A pentagon in the magnetic field B = 1.5

The vertices are (0, 0), (5, 1), (5, 3), (2, 4) and (0, 2). Bound the lowest eigenvalue λ₁ of the continuum (−i∇ − A)², with curl A = B and hard walls.

Bounds, including that on |A|, are rounded outwards (lower ones down, upper ones up). Percentages come from the printed bounds.

The flux is 1.5×14/2π = 3.34 quanta. Take A = B(0.1x − 0.6y + 1, 0.4x − 0.1y − 0.9).

corner | A/B | squared
(0, 0) | (1, −0.9) | 1.81
(5, 1) | (0.9, 1) | 1.81
(5, 3) | (−0.3, 0.8) | 0.73
(2, 4) | (−1.2, −0.5) | 1.69
(0, 2) | (−0.2, −1.1) | 1.25

So |A| ≤ 1.35B, and by the triangle inequality no √λₙ moves faster than 1.35 per unit of B. If the bound so carried for level n exceeds Ritz value n − 1, Lehmann–Goerisch restores tight lower bounds below n. Each step thus spends at least one level. At B = 0, where Lehmann–Goerisch starts the chain from Liu's bound on a higher level, 1.5411 ≤ λ₁ ≤ 1.5413. Each row carries one bound to the next field, checks it against the Ritz value below it, and encloses λ₁ there.

at the old B | new B | carried bound | Ritz | λ₁
λ₂₂ ≥ 24.42 | 0.06 | (√24.42 − 0.081)² ≥ 23.62 | λ₂₁ ≤ 23.33 | 1.541 to 1.542
λ₂₁ ≥ 23.13 | 0.08 | (√23.13 − 0.027)² ≥ 22.87 | λ₂₀ ≤ 22.53 | 1.542 to 1.543
λ₂₀ ≥ 22.35 | 0.11 | (√22.35 − 0.0405)² ≥ 21.96 | λ₁₉ ≤ 21.65 | 1.543 to 1.544
λ₁₉ ≥ 21.47 | 0.21 | (√21.47 − 0.135)² ≥ 20.23 | λ₁₈ ≤ 20.06 | 1.550 to 1.551
λ₁₈ ≥ 19.94 | 0.23 | (√19.94 − 0.027)² ≥ 19.69 | λ₁₇ ≤ 19.53 | 1.552 to 1.553
λ₁₇ ≥ 19.38 | 0.31 | (√19.38 − 0.108)² ≥ 18.44 | λ₁₆ ≤ 18.34 | 1.560 to 1.561
λ₁₆ ≥ 18.19 | 0.39 | (√18.19 − 0.108)² ≥ 17.28 | λ₁₅ ≤ 17.14 | 1.572 to 1.573
λ₁₅ ≥ 17.06 | 0.44 | (√17.06 − 0.0675)² ≥ 16.50 | λ₁₄ ≤ 16.34 | 1.580 to 1.581
λ₁₄ ≥ 16.28 | 0.54 | (√16.28 − 0.135)² ≥ 15.20 | λ₁₃ ≤ 15.15 | 1.600 to 1.601
λ₁₃ ≥ 14.99 | 0.6 | (√14.99 − 0.081)² ≥ 14.36 | λ₁₂ ≤ 14.23 | 1.614 to 1.615
λ₁₂ ≥ 14.18 | 0.68 | (√14.18 − 0.108)² ≥ 13.37 | λ₁₁ ≤ 13.30 | 1.634 to 1.635
λ₁₁ ≥ 13.22 | 0.81 | (√13.22 − 0.1755)² ≥ 11.97 | λ₁₀ ≤ 11.87 | 1.673 to 1.674
λ₁₀ ≥ 11.84 | 0.9 | (√11.84 − 0.1215)² ≥ 11.01 | λ₉ ≤ 10.95 | 1.704 to 1.705
λ₉ ≥ 10.90 | 0.98 | (√10.90 − 0.108)² ≥ 10.19 | λ₈ ≤ 10.13 | 1.733 to 1.734
λ₈ ≥ 10.09 | 1.18 | (√10.09 − 0.27)² ≥ 8.447 | λ₇ ≤ 8.410 | 1.818 to 1.819
λ₇ ≥ 8.383 | 1.2 | (√8.383 − 0.027)² ≥ 8.227 | λ₆ ≤ 8.129 | 1.827 to 1.828
λ₆ ≥ 8.120 | 1.44 | (√8.120 − 0.324)² ≥ 6.378 | λ₅ ≤ 6.340 | 1.948 to 1.949
λ₅ ≥ 6.334 | 1.5 | (√6.334 − 0.081)² ≥ 5.932 | λ₄ ≤ 5.777 | 1.98151 to 1.98153

After 18 steps with 661 quintic functions (3.0 s), 1.98151 ≤ λ₁ ≤ 1.98153, a width of 0.0045% of the magnetic shift, which is about 1.98153 − 1.5411 = 0.44043. Also 2.867 ≤ λ₂ ≤ 2.868 and 4.120 ≤ λ₃ ≤ 4.121. The Landau bound λ₁ ≥ B reaches 76% of λ₁, and the diamagnetic bound, which is the field-free 1.5411, reaches 78%. Uncertified, the field-free state has the position covariance C ≈ [0.657, 0.077; 0.077, 0.327], so its shift B² det C/tr C ≈ 0.478 in the best linear gauge is 1.09 times the true one.